Lehmann's bounds on three ¹A₁ levels of CH₂⁶⁺ (isosceles triangle with apex angle 45°, R = 1 bohr)

Two electrons move in the continuum around fixed nuclei: H(1) and H(2) are each a distance R from C, at an angle of 45°, where R = 1. In atomic units Ĥ = h₁ + h₂ + 1/r₁₂, with h = −∇²/2 − 1/r_H(1) − 6/r_C − 1/r_H(2). Energies omit the nuclear repulsion, 1/0.765 + 2·6/1 ≈ 13.307. The point group is C2v, with H(1) at (0, 0.38, −0.69), C at (0, 0, 0.23) and H(2) at (0, −0.38, −0.69). In the sector ¹A₁ (totally symmetric), the levels are E₀ ≤ E₁ ≤ …, with each multiplet counted once. Enclose the lowest few together.

Energy bounds are rounded outwards (lower ones and ρ down, upper ones up), and certified gaps are rounded up. Heights above E₀ and their percentages come from the printed bounds.

The states of h below −1.56 are counted by the eigenvalues above 1 of its Birman–Schwinger kernel. Expanding that in 1950 Sturmians, with a bound on the rest, shows that eigenvalue number 31 is at most 0.937, so there are only 30: 13×a₁ + 7×b₂ + 7×b₁ + 3×a₂. Gaussian orbitals |i⟩ approximate those, and 7×a₁ + 4×b₂ + 3×b₁ + a₂ more allow for correlation. Bounds on their residuals prove h ≥ Σ eᵢ|i⟩⟨i| − 1.56(1 − P), where P projects on all 45. These are the main ones used below, with their radius about the centre of charge, their mean inverse distance from each kind of centre (which shows where they sit) and their e:

orbital | √⟨r²⟩ | ⟨1/r_H(1)⟩ | ⟨1/r_C⟩ | e
1a₁ | 0.366 | 1.01 | 6.00 | −20.011
2a₁ | 0.804 | 1.67 | 1.50 | −7.512
3a₁ | 1.1 | 0.68 | 1.57 | −5.834
4a₁ | 1.3 | 1.13 | 1.03 | −3.939
5a₁ | 1.8 | 0.76 | 0.76 | −3.370
6a₁ | 1.6 | 0.70 | 0.78 | −3.266
7a₁ | 2.2 | 0.44 | 0.74 | −2.832

Without repulsion a configuration has its bare energy, the sum of its e. A state with an electron outside P is only known to lie above −20.011 − 1.56 = −21.571, a ceiling on every bound from these orbitals. Bazley's projection restores part of the repulsion: by Cauchy–Schwarz, 1/r₁₂ is at least the operator that is (Q r₁₂ Q)⁻¹ on a set Q of configurations and 0 elsewhere, so that replacement lowers every level.

Alone in Q, a configuration is lifted by 1/⟨r₁₂⟩, which is less than its true ⟨1/r₁₂⟩, while the others stay at their bare energies. The lowest few are:

sector | configuration | bare | ⟨r₁₂⟩ | bare + 1/⟨r₁₂⟩ | ⟨1/r₁₂⟩
¹A₁ | (1a₁)² | −20.011 − 20.011 = −40.022 | 0.3649 | −37.28 | 3.75
¹A₁ | 1a₁ 2a₁ | −20.011 − 7.512 = −27.523 | 0.8908 | −26.40 | 1.50
¹A₁ | 1a₁ 3a₁ | −20.011 − 5.834 = −25.845 | 0.9209 | −24.76 | 1.52
¹A₁ | 1a₁ 4a₁ | −20.011 − 3.939 = −23.950 | 1.358 | −23.21 | 1.03
¹A₁ | 1a₁ 5a₁ | −20.011 − 3.370 = −23.381 | 1.710 | −22.80 | 0.749
¹A₁ | 1a₁ 6a₁ | −20.011 − 3.266 = −23.277 | 1.493 | −22.61 | 0.785
¹A₁ | 1a₁ 7a₁ | −20.011 − 2.832 = −22.843 | 1.972 | −22.34 | 0.722

That projection supplies a ρ ≤ Eₙ. Take the lowest n Ritz functions ψ of K correlated Gaussians, with upper bounds λ and residuals r = (Ĥ − λ)ψ. If their matrix of (Ĥ − x)(Ĥ − ρ) has k negative eigenvalues, then at least k levels lie between x and ρ, so Eₙ₋ₖ > x. That is Lehmann's bound. Even with half its kinetic energy, h is certified to stay above −40. So with T the electrons' kinetic energy and any s > 0, Ĥ + c ≥ (T + s)/2 for c = 80 + s/2. Dividing the product by Ĥ + c gives a weighted bound, in which (ρ + c)μ takes the place of ‖r‖² when x is near λ, for a certified μ ≥ 2⟨r|(T + s)⁻¹|r⟩. For comparison, "one by one" estimates the gap from applying that to single functions from the top down, each taking as its ρ the better of the result for the level above and Bazley's bound on it.

¹A₁ has 20·21/2 (a₁⊗a₁) + 11·12/2 (b₂⊗b₂) + 10·11/2 (b₁⊗b₁) + 4·5/2 (a₂⊗a₂) = 341 configurations. With Q made from the lowest orbitals:

orbitals | size of Q | E₀ ≥ | E₁ ≥ | E₂ ≥ | E₃ ≥
1 | 1 | −37.282 | −27.523 | −25.845 | −23.950
2 | 3 | −37.244 | −26.377 | −25.845 | −23.950
3 | 4 | −37.241 | −26.375 | −25.845 | −23.950
4 | 5 | −37.237 | −26.373 | −25.845 | −23.950
6 | 12 | −37.177 | −26.329 | −24.712 | −23.381
9 | 21 | −37.168 | −26.309 | −24.706 | −23.277
13 | 34 | −37.165 | −26.307 | −24.706 | −23.161
30 | 153 | −37.139 | −26.290 | −24.646 | −23.124
37 | 232 | −37.048 | −26.235 | −24.573 | −23.069
45 | 341 | −36.675 | −26.160 | −24.486 | −23.017

Take n = 3, ρ = −23.017, s = 20 and c = 90. In brackets is each Ritz value's gap to its weighted lower bound, with both rounded outwards:

K | λ₀ | λ₁ | λ₂ | seconds
12 | −36.344 (1.963) | −25.881 (11.419) | −24.260 (9.098) | 0.8
24 | −36.406 (0.230) | −26.075 (1.688) | −24.421 (1.760) | 1.8
48 | −36.421 (0.021) | −26.112 (0.199) | −24.437 (0.348) | 4.6
96 | −36.4231 (0.0021) | −26.115 (0.021) | −24.440 (0.044) | 14
192 | −36.42326 (0.00020) | −26.1161 (0.0024) | −24.4413 (0.0038) | 51
384 | −36.423275 (0.000028) | −26.11618 (0.00031) | −24.44136 (0.00062) | 200

At K = 384, the certified gaps compare with the estimates from the matrix's diagonal alone:

level | ‖r‖²/(ρ − λ) | unweighted gap | μ(ρ + c)/(ρ − λ) | weighted gap | one by one
E₀ | 5.87/13.406275 ≈ 0.44 | 0.45 | 5.53×10⁻⁶·66.983/13.406275 ≈ 2.8×10⁻⁵ | 0.000028 | 3.4×10⁻⁵
E₁ | 6.08/3.09918 ≈ 2.0 | 2.8 | 1.39×10⁻⁵·66.983/3.09918 ≈ 0.00030 | 0.00031 | 0.00054
E₂ | 6.32/1.42436 ≈ 4.4 | 3.7 | 1.30×10⁻⁵·66.983/1.42436 ≈ 0.00061 | 0.00062 | 0.00061

level | leading configurations (uncertified) | best enclosure | height above E₀
E₀ | (1a₁)² 99% | [−36.423303, −36.423275] | —
E₁ | 1a₁ 2a₁ 97% | [−26.11649, −26.11618] | [10.306785, 10.307123] (±0.0016%)
E₂ | 1a₁ 3a₁ 96% | [−24.44198, −24.44136] | [11.981295, 11.981943] (±0.0027%)